Stark shift of 1,2-disiletane at 8 kV/cm

Treat 1,2-disiletane (SMILES C1C[SiH2][SiH2]1), in one puckered conformation, as a rigid rotor with principal axes a, b and c, ignoring nuclear spin and any torsion or inversion (whose tunnelling can average away a component of a real dipole). Its calculated dipole (B3LYP/def2-SVPD) is 0.57 D along the b axis. With no angular momentum about the field, a state is a function of the field's direction n = (x, y, z) in the frame (a, b, c). In GHz, with its rounded rotational constants, a coupling of 0.5034 per D·kV/cm and L = −i n×∇ on the unit sphere,

H = 5.87 L_x² + 4.17 L_y² + 2.74 L_z² − 2.3y.

Bound its lowest eigenvalue E, and how well 8 kV/cm orients the dipole. All claims are about this model, not about experiment.

Bounds, including derived ones and any figure marked "at least", are rounded outwards (lower ones down, upper ones up). Gaps and percentages come from the printed bounds.

The field term alone gives E ≥ −2.3. To use the kinetic energy, take Barta's bound E ≥ min Hψ/ψ with ψ = exp(k·n). The linear part of this local energy is (8.61k_y − 2.3)y, when k_x = k_z = 0, and the rest is −5.87(n×k)_x² − 4.17(n×k)_y² − 2.74(n×k)_z². Cancelling the linear part, with k ≈ (0, 0.267, 0), proves E ≥ −0.419. The better choice k = (0, 0.24, 0) has

Hψ/ψ ≈ −0.2336y − 0.1578x² − 0.3381z².

Add 0.339(x² + y² + z² − 1), which is zero, and complete the squares:

0.1812x² + 0.339(y − 0.3445)² + 0.000888z² − 0.3792.

Done in exact fractions, this gives E ≥ −0.380.

From above, k = (0, 0.26, 0) has |⟨n⟩| = coth 2|k| − 1/(2|k|) = 0.1702871, with |k| = 0.2600000, and energy (0.1702871/0.2600000)(4.305·0.26² − 2.3·0.26). Hence E ≤ −0.20105.

For a convergent ladder, keep the spherical harmonics up to J, and within the rest replace the field term by its minimum, −2.3. That lowers H and leaves only shell J + 1 coupled; higher shells lie above 2.74(J + 2)(J + 3) − 2.3. At J = 0 the coupled levels solve E = −2.3²/[3(6.310 − E)], the rest of shell 1 lies at 4.610 and 7.740, and the bound is the least of all these.

J | lower | Ritz (upper) | gap/|E| | time
0 | −0.27 | 0 | 134% | 4 ms
1 | −0.2016 | −0.2001 | 0.74% | 5 ms
2 | −0.2014170 | −0.2014153 | 0.00084% | 5 ms
3 | −0.20141690 | −0.20141688 | 9.9×10⁻⁶% | 5 ms

So the exponentials miss E by 89% from below and 0.18% from above, and the ladder passes them at J = 0 and J = 2. Second-order perturbation theory, −(2.3²/8.61)/3 = −0.20480, is too low by at least 0.0033. Harmonic libration about the field, with quanta 3.550 and 5.196, gives half their sum less 2.3, or 2.073, too high by at least 2.2.

E is concave in the field, and its slope against the relative field is −2.3⟨cos⟩, for the angle between dipole and field. At 7.92 and 8.08 kV/cm it is at least −0.197473 and −0.205399, against at most −0.201416 midway. So (−0.197473 + 0.201416)/0.01 ≤ 2.3⟨cos⟩ ≤ (−0.201416 + 0.205399)/0.01, and for 1,2-disiletane ⟨cos⟩ lies in [0.1714, 0.1732]. The next eigenvalue of this H, 6.91 above E without a field, lies in [6.835122, 6.835123] by the last row's matrices, which is 7.03653 to 7.03654 above it.

Gaps and ratios use the printed bounds unless stated. Intermediate decimals and uncertified values are each rounded from full precision. The comparisons with E use the table's best bounds, which are tighter than the worked exponentials'.